Sharing the kinetic energy among the terms of the potential −2/r + 0.5√r + r in four dimensions

In the continuum in four dimensions, H = −∇² + V(r) (ħ = 1, mass ½), with V(r) = −2/r + 0.5√r + r. Bound the lowest level E for ℓ = 0, ℓ = 2 and ℓ = 4 by splitting H into three one-term problems. Errors, in brackets, are relative to the kinetic energy.

Bounds are rounded outwards (lower ones down, upper ones up), and the scaled levels ε are rounded down. Errors come from the printed numbers.

Give each term a share x of T = −∇². The lowest level of a sum is at least the sum of the lowest levels, which by scaling are 4ε/x for −2/r, 0.5^(4/5) x^(1/5) ε for 0.5√r and x^(1/3) ε for r. Each ε is the level for coefficients of unit size. It depends on λ, where the centrifugal term is (λ² − ¼)/r². For −1/r, ε = −1/(1 + 2λ)². Validated node counts bound ε from below in the other cases. The best shares make ⟨T⟩ equal in the pieces' own ground states. Next, λ²/r² can have its own shares y, so that a piece's kinetic part is proportional to x(−d²/dr² − 1/(4r²)) + yλ²/r², and its own λ is λ√(y/x). The best y make the pieces agree on ⟨1/r²⟩ too. Moments are uncertified, as is a piece's slack, which is its energy in the true state minus its lowest level. Errors are measured from the middle of the true level's interval.

For ℓ = 0, λ = 1, and the true level has 2.026087 < E < 2.026088, ⟨T⟩ ≈ 1.73 and ⟨1/r²⟩ ≈ 1.03. With ε = −1/9, 2.08626 and 2.87209, equal shares give −1.33333 + 0.96188 + 1.99140, or E ≥ 1.61 (24%), and ⟨T⟩ ≈ 4.00, 0.577 and 1.99. Shares 0.5058, 0.0842 and 0.41 give −0.8787 + 0.7305 + 2.1337, or E ≥ 1.985 (2.4%), with ⟨T⟩ ≈ 1.74, 1.74 and 1.73, and ⟨1/r²⟩ ≈ 1.16, 0.960 and 0.922. With both kinds of share:
term | x | y | own λ | ε | level | ⟨1/r²⟩ | share of slack
−2/r | 0.34 | 0.6092 | 1.3386 | −0.0739573 | −0.87009 | 1.04 | 63%
0.5√r | 0.1 | 0.0718 | 0.84735 | 2.01397 | 0.72984 | 1.04 | 2%
r | 0.56 | 0.319 | 0.75475 | 2.61679 | 2.15691 | 1.04 | 35%
This sums to E ≥ 2.0166 (0.55%), so y removes 77% of the error. The radial function exp(−½(r/b)²) has ⟨H⟩ ≈ 2/b² − 1.77245/b + 0.566502√b + 1.32934b. At b = 1.09 that is 1.6834 − 1.6261 + 0.5914 + 1.4490, so E ≤ 2.098 (4.2%). The radial function exp(−½(r/b)^1.4) has ⟨H⟩ ≈ 0.8557717/b² − 1.2147155/b + 0.69847√b + 2.044553b. At b = 0.704 that is 1.726683 − 1.725448 + 0.586049 + 1.439365, so E ≤ 2.02665 (0.033%).

For ℓ = 2, λ = 3, and the true level has 4.76052438 < E < 4.76052439, ⟨T⟩ ≈ 1.98 and ⟨1/r²⟩ ≈ 0.174. With ε = −1/49, 2.81186 and 4.65816, equal shares give −0.245 + 1.296 + 3.230, or E ≥ 4.28 (24%), and ⟨T⟩ ≈ 0.735, 0.778 and 3.23. Shares 0.203, 0.104 and 0.693 give −0.4021 + 1.0270 + 4.1222, or E ≥ 4.747 (0.68%), with ⟨T⟩ ≈ 1.98, 1.98 and 1.98, and ⟨1/r²⟩ ≈ 0.189, 0.173 and 0.171. With both kinds of share:
term | x | y | own λ | ε | level | ⟨1/r²⟩
−2/r | 0.091 | 0.229 | 4.7590 | −0.00903918 | −0.397327 | 0.174
0.5√r | 0.1 | 0.104 | 3.0594 | 2.82937 | 1.025335 | 0.174
r | 0.809 | 0.667 | 2.7240 | 4.43419 | 4.131716 | 0.174
This sums to E ≥ 4.75972 (0.041%), so y removes 94% of the error. The radial function r² exp(−½(r/b)^1.6) has ⟨H⟩ ≈ 2.10091949/b² − 0.816428918/b + 0.80903055√b + 2.67163704b. At b = 1.03 that is 1.98031812 − 0.79264943 + 0.82107633 + 2.75178615, so E ≤ 4.7605312 (0.00034%).

For ℓ = 4, λ = 5, and the true level has 6.598379 < E < 6.598380, ⟨T⟩ ≈ 2.41 and ⟨1/r²⟩ ≈ 0.0828. With ε = −1/121, 3.33036 and 6.14867, equal shares give −0.099 + 1.535 + 4.263, or E ≥ 5.69 (38%), and ⟨T⟩ ≈ 0.298, 0.921 and 4.26. Shares 0.117, 0.1 and 0.783 give −0.28255 + 1.20689 + 5.66720, or E ≥ 6.5915 (0.29%), with ⟨T⟩ ≈ 2.41, 2.41 and 2.41, and ⟨1/r²⟩ ≈ 0.0878, 0.0833 and 0.0822. With both kinds of share:
term | x | y | own λ | ε | level | ⟨1/r²⟩
−2/r | 0.047 | 0.127 | 8.2191 | −0.00328852 | −0.279874 | 0.0831
0.5√r | 0.094 | 0.101 | 5.1828 | 3.37199 | 1.206946 | 0.0829
r | 0.859 | 0.772 | 4.7400 | 5.9658 | 5.671088 | 0.0827
This sums to E ≥ 6.59816 (0.0091%), so y removes 97% of the error. The radial function r⁴ exp(−½(r/b)^1.7) has ⟨H⟩ ≈ 3.575967/b² − 0.6793416/b + 0.875292√b + 3.103417b. At b = 1.22 that is 2.402558 − 0.556837 + 0.966792 + 3.786169, so E ≤ 6.59869 (0.013%).